Concavity in a coupling for hard-core bosons on a Möbius ladder of four rungs

The bonds ⟨ij⟩ are 1–2, 1–5, 1–8, 2–3, 2–6, 3–4, 3–7, 4–5, 4–8, 5–6, 6–7, 7–8. N bosons, at most one to a site, have H = Σ [V nᵢnⱼ − t(bᵢ†bⱼ + bⱼ†bᵢ)]. Bound the lowest eigenvalue E(V) over the whole range given, and at its midpoint the ground-state mean O of dH/dV, which is Σ nᵢnⱼ.
  (a) N = 6; t = 1; −2 ≤ V ≤ 0
  (b) N = 6; t = 2 on 1–5, 2–6, 3–7, 4–8 and 1 elsewhere; 0 ≤ V ≤ 4
  (c) N = 6; t = 3 on 1–5, 2–6, 3–7, 4–8 and 2 elsewhere; 7 ≤ V ≤ 9
  (d) N = 6; t = 1; 3 ≤ V ≤ 9

Bounds are rounded outwards (lower ones down, upper ones up). Percentages come from the rounded numbers as printed.

(a) No off-diagonal element is positive, so by Perron–Frobenius some ground state is nonnegative and has every symmetry. Up to the site permutations (1 2 3 4 5 6 7 8) and (1 3)(4 8)(5 7), the amplitudes (with their weights) are ψ₁ on 11111100 (8), ψ₂ on 11111010 (8), ψ₃ on 11110110 (8), ψ₄ on 11101110 (4). The weight w counts the configurations that share an amplitude. H is symmetric for the squared norm Σ wψ², and ⟨H⟩ = Σ wψ(Hψ)/Σ wψ². On the amplitudes, H acts as
  (Hψ)₁ = 7Vψ₁ − 2ψ₂ − 2ψ₃
  (Hψ)₂ = −2ψ₁ + (−2 + 6V)ψ₂ − 2ψ₃
  (Hψ)₃ = −2ψ₁ − 2ψ₂ + 6Vψ₃ − 2ψ₄
  (Hψ)₄ = −4ψ₃ + 7Vψ₄

For any positive ψ, the lowest level is a weighted average of the entry-by-entry ratios Hψ/ψ, as the overlap of ψ with that nonnegative ground state shows. So the least ratio is a lower bound (Barta). Barta's bound at the two ends:
  at V = −2, ψ = (1, 1, 1, 1) gives Hψ = (−18, −18, −18, −18) and E ≥ −18
  at V = 0, ψ = (43, 59, 54, 41) gives Hψ = (−226, −312, −286, −216) and E ≥ −143/27 ≥ −5.30
A minimum of linear functions is concave, so in between E lies above the chord through these bounds: E ≥ −5.3 + 6.35V.

The trial state (13, 15, 14, 12) gives
  E ≤ [−6032 − 10080 − 8960 − 2688 + (9464 + 10800 + 9408 + 4032)V]/(1352 + 1800 + 1568 + 576) = (−27760 + 33704V)/5296,
so −11.650 ≤ E(−1) ≤ −11.6. The midpoint's ground state is a trial state at both ends, so E(midpoint ± s) ≤ E(midpoint) ± sO. Thus (−5.3 + 11.6) ≤ O ≤ (−11.6 + 18), or 6.300 ≤ O ≤ 6.400. Numerically (uncertified) E(−1) ≈ −11.607 and O ≈ 6.357, so the range is 1.6% of |O|.

(b) Now
  (Hψ)₁ = 7Vψ₁ − 2ψ₂ − 4ψ₃
  (Hψ)₂ = −2ψ₁ + (−4 + 6V)ψ₂ − 2ψ₃
  (Hψ)₃ = −4ψ₁ − 2ψ₂ + 6Vψ₃ − 2ψ₄
  (Hψ)₄ = −4ψ₃ + 7Vψ₄

Barta's bound at the two ends:
  at V = 0, ψ = (35, 47, 39, 22) gives Hψ = (−250, −336, −278, −156) and E ≥ −336/47 ≥ −7.15
  at V = 4, ψ = (12, 26, 18, 7) gives Hψ = (212, 460, 318, 124) and E ≥ 53/3 ≥ 17.66
The chord gives E ≥ −7.15 + 6.2025V.

The trial state (7, 12, 9, 4) gives
  E ≤ [−3360 − 7680 − 4320 − 576 + (2744 + 6912 + 3888 + 448)V]/(392 + 1152 + 648 + 64) = (−15936 + 13992V)/2256,
so 5.255 ≤ E(2) ≤ 5.35. The ends then give (17.66 − 5.35)/2 ≤ O ≤ (5.35 + 7.15)/2, or 6.155 ≤ O ≤ 6.250. Numerically E(2) ≈ 5.340 and O ≈ 6.201, so the range is 1.5% of |O|.

(c) Now
  (Hψ)₁ = 7Vψ₁ − 4ψ₂ − 6ψ₃
  (Hψ)₂ = −4ψ₁ + (−6 + 6V)ψ₂ − 4ψ₃
  (Hψ)₃ = −6ψ₁ − 4ψ₂ + 6Vψ₃ − 4ψ₄
  (Hψ)₄ = −8ψ₃ + 7Vψ₄

Barta's bound at the two ends:
  at V = 7, ψ = (22, 46, 35, 16) gives Hψ = (684, 1428, 1090, 504) and E ≥ 714/23 ≥ 31.04
  at V = 9, ψ = (24, 56, 41, 17) gives Hψ = (1042, 2428, 1778, 743) and E ≥ 607/14 ≥ 43.35
The chord gives E ≥ −12.045 + 6.155V.

The trial state (6, 13, 10, 4) gives
  E ≤ [−5376 − 14768 − 8320 − 1280 + (2016 + 8112 + 4800 + 448)V]/(288 + 1352 + 800 + 64) = (−29744 + 15376V)/2504,
so 37.195 ≤ E(8) ≤ 37.25. The ends then give (43.35 − 37.25) ≤ O ≤ (37.25 − 31.04), or 6.100 ≤ O ≤ 6.210. Numerically E(8) ≈ 37.241 and O ≈ 6.140, so the range is 1.8% of |O|.

(d) Now
  (Hψ)₁ = 7Vψ₁ − 2ψ₂ − 2ψ₃
  (Hψ)₂ = −2ψ₁ + (−2 + 6V)ψ₂ − 2ψ₃
  (Hψ)₃ = −2ψ₁ − 2ψ₂ + 6Vψ₃ − 2ψ₄
  (Hψ)₄ = −4ψ₃ + 7Vψ₄

Barta's bound at the two ends:
  at V = 3, ψ = (26, 54, 45, 24) gives Hψ = (348, 722, 602, 324) and E ≥ 361/27 ≥ 13.37
  at V = 9, ψ = (14, 52, 39, 12) gives Hψ = (700, 2598, 1950, 600) and E ≥ 1299/26 ≥ 49.96
The chord gives E ≥ −4.924 + 6.098V, with its left end kept and its slope rounded down.

The trial state (5, 14, 11, 4) gives
  E ≤ [−2000 − 6720 − 4048 − 704 + (1400 + 9408 + 5808 + 448)V]/(200 + 1568 + 968 + 64) = (−13472 + 17064V)/2800,
so 31.664 ≤ E(6) ≤ 31.76. The ends then give (49.96 − 31.76)/3 ≤ O ≤ (31.76 − 13.37)/3, or 6.066 ≤ O ≤ 6.130. Numerically E(6) ≈ 31.752 and O ≈ 6.094, so the range is 1.1% of |O|.